Temple's bound for BeHe₂H₂⁹⁺ as a piece of the square lattice

Nuclei 1–5, of charges 2, 1, 1, 4, 2, are fixed in the xy plane at (0,0), (1,0), (1,1), (2,1) and (3,1), in units of 0.5. An electron in ℝ³, at distances r₁, …, r₅ from them, has H = −½Δ − 2/r₁ − 1/r₂ − 1/r₃ − 4/r₄ − 2/r₅ in atomic units. We enclose its ground energy E from a trial function's mean ⟨H⟩ and variance σ².

Bounds are rounded outwards (lower ones down, upper ones up), and gaps come from the printed numbers. Each basis's ⟨H⟩ and Eckart's numerator are rounded up, and ρ and Eckart's denominator down.

The point group is Cs, and no two sites are equivalent. The distances, which the sums use unrounded, are
site | to 1 | to 2 | to 3 | to 4 | to 5 | others' charge/distance, summed | ⟨H⟩ in its 1s orbital
1 | 0 | 0.5 | 0.707 | 1.12 | 1.58 | 8.26 | −9.37
2 | 0.5 | 0 | 0.5 | 0.707 | 1.12 | 13.4 | −7.88
3 | 0.707 | 0.5 | 0 | 0.5 | 1 | 14.8 | −8.10
4 | 1.12 | 0.707 | 0.5 | 0 | 0.5 | 9.20 | −16.9
5 | 1.58 | 1.12 | 1 | 0.5 | 0 | 11.2 | −10.9

The ground state has no node, so the group leaves it unchanged, and all trial functions below are invariant too. If ρ is at most the next level of that symmetry, then ⟨(H−E)(H−ρ)⟩ ≥ 0, so E ≥ ⟨H⟩ − σ²/(ρ − ⟨H⟩) once ⟨H⟩ < ρ. Birman–Schwinger with N Sturmian shells on each of the 5 sites and a bounded tail certifies these floors under the first three such levels:
N | lowest | second | third | time
2 | −19.6 | −12.7 | −11.6 | 70 ms
4 | −17.6 | −11.2 | −9.05 | 80 ms
6 | −17.3 | −11.0 | −8.74 | 0.2 s
8 | −17.2 | −11.0 | −8.68 | 0.8 s
11 | −17.13 | −10.92 | −8.645 | 8.5 s
So take ρ = −11.

As a first trial function u, add up
e^(−15r₂²);
e^(−15r₃²);
4e^(−2r₄²) + 10e^(−15r₄²);
−e^(−2r₅²) + 2e^(−15r₅²).
With T = −½Δ and V = T − H, normalized u has ⟨T⟩ = 7.63, ⟨V⟩ = 24.09, ‖Tu‖² = 184.3, 2⟨Tu,Vu⟩ = 606.5 and ⟨V²⟩ = 780.4. So ⟨H⟩ is in [−16.46, −16.45] and σ² = ‖Hu‖² − ⟨H⟩² ≈ 184.3 − 606.5 + 780.4 − 270.9, from unrounded integrals, is at most 87.4, which gives E ≥ −16.46 − 87.4/5.45 ≥ −32.5.

Now give each site Gaussians with exponents 0.4×2.5ʲ, j = 0–31 for s, 1–10 for p, 1–6 for d and 2–4 for f, and keep their combinations of that symmetry; the interval integrals take 24 s. Temple uses the Ritz vector, and Lehmann's bound is Temple's maximized over the basis, which grows in j or in angular momentum, whichever gives the smaller σ². The split is the percentage of σ² within 0.03 of a site, from 0.03 to 0.3, and beyond 0.3 (uncertified).
basis | size | ⟨H⟩ | σ² ≤ | split | Temple | Lehmann | its gap/(−E)
s, j≤3 | 20 | −16.34 | 74.5 | 40/53/7 | −30.3 | −24.2 | 46%
s, j≤6 | 35 | −17.04 | 50.3 | 87/13/<1 | −25.4 | −21.5 | 26%
s, j≤10 | 55 | −17.07 | 10.6 | 93/5/2 | −18.9 | −18.5 | 8.4%
s, j≤15 | 80 | −17.070 | 1.74 | 60/28/12 | −17.36 | −17.35 | 1.6%
s, j≤20 | 105 | −17.070 | 0.821 | 14/60/26 | −17.21 | −17.20 | 0.76%
sp, j≤20 | 205 | −17.0912 | 0.203 | 53/36/11 | −17.125 | −17.122 | 0.18%
spd, j≤20 | 295 | −17.0922 | 0.107 | 98/1/1 | −17.110 | −17.110 | 0.10%
spd, j≤25 | 320 | −17.09228 | 0.0132 | 82/12/6 | −17.0945 | −17.0944 | 0.012%
spd, j≤31 | 350 | −17.092283 | 0.00331 | 27/48/25 | −17.09283 | −17.09274 | 0.0027%
spdf, j≤31 | 410 | −17.092293 | 0.00189 | 43/33/24 | −17.09261 | −17.09256 | 0.0016%
In the last row Temple's bound is 0.00189/6.09 ≈ 0.00031 under ⟨H⟩, and beats the Sturmian floor −17.13.

Raising the top exponent from 3.6×10⁷ to 3.6×10⁹ divides σ² by 8.1 and lifts Temple's bound by 0.016, while the unrounded ⟨H⟩ moves by less than 10⁻⁹. A missing cusp costs variance in proportion to (charge × ψ)² at the site. The best ψ has |ψ| = 0.14 at {1}, |ψ| = 0.43 at {2}, |ψ| = 0.85 at {3}, |ψ| = 4.6 at {4} and |ψ| = 1.1 at {5}, which, counting every site, predicts shares of <1%, <1%, <1%, 98% and 1%; within 0.03 of the sites, the row spd, j≤20 has <1%, <1%, <1%, 98% and 1%. In the row s, j≤6, Lehmann's vector cuts Temple's error, measured from −17.092293, 1.9-fold although only 56% of it is the wanted state; 37% is the last row's second Ritz state, at −10.9.

Leaving out some of the 410 functions moves the two unrounded bounds as follows:
left out | ⟨H⟩ rises by | Lehmann falls by
j>10 | 9.7×10⁻⁵ | 1.0
exponents up to 1 | 0.00010 | 0.00027
p | 0.00084 | 0.015
d | 0.00080 | 0.010
f | 1.0×10⁻⁵ | 0.00018
those on {1} | 0.00021 | 0.00076
those on {2} | 0.00067 | 0.0058
those on {3} | 0.0021 | 0.027
those on {4} | 0.60 | 2.6
those on {5} | 0.012 | 0.054

With ρ = −12.7 from N = 2, Temple's last gap would be 0.00043 in place of 0.00031. Lehmann's method with two levels under ρ = −8.65 gives E ≥ −17.09249. Its floor for the second level of this symmetry, with the second Ritz value, puts that level in [−10.90995, −10.90972], which is [6.18234, 6.18277] above E. By Eckart's inequality, at most (⟨H⟩ − E)/(ρ − E) ≤ 0.00020/6.09 ≤ 3.3×10⁻⁵ of the last Ritz vector's squared norm lies outside the true state. Altogether −17.09249 ≤ E ≤ −17.092293.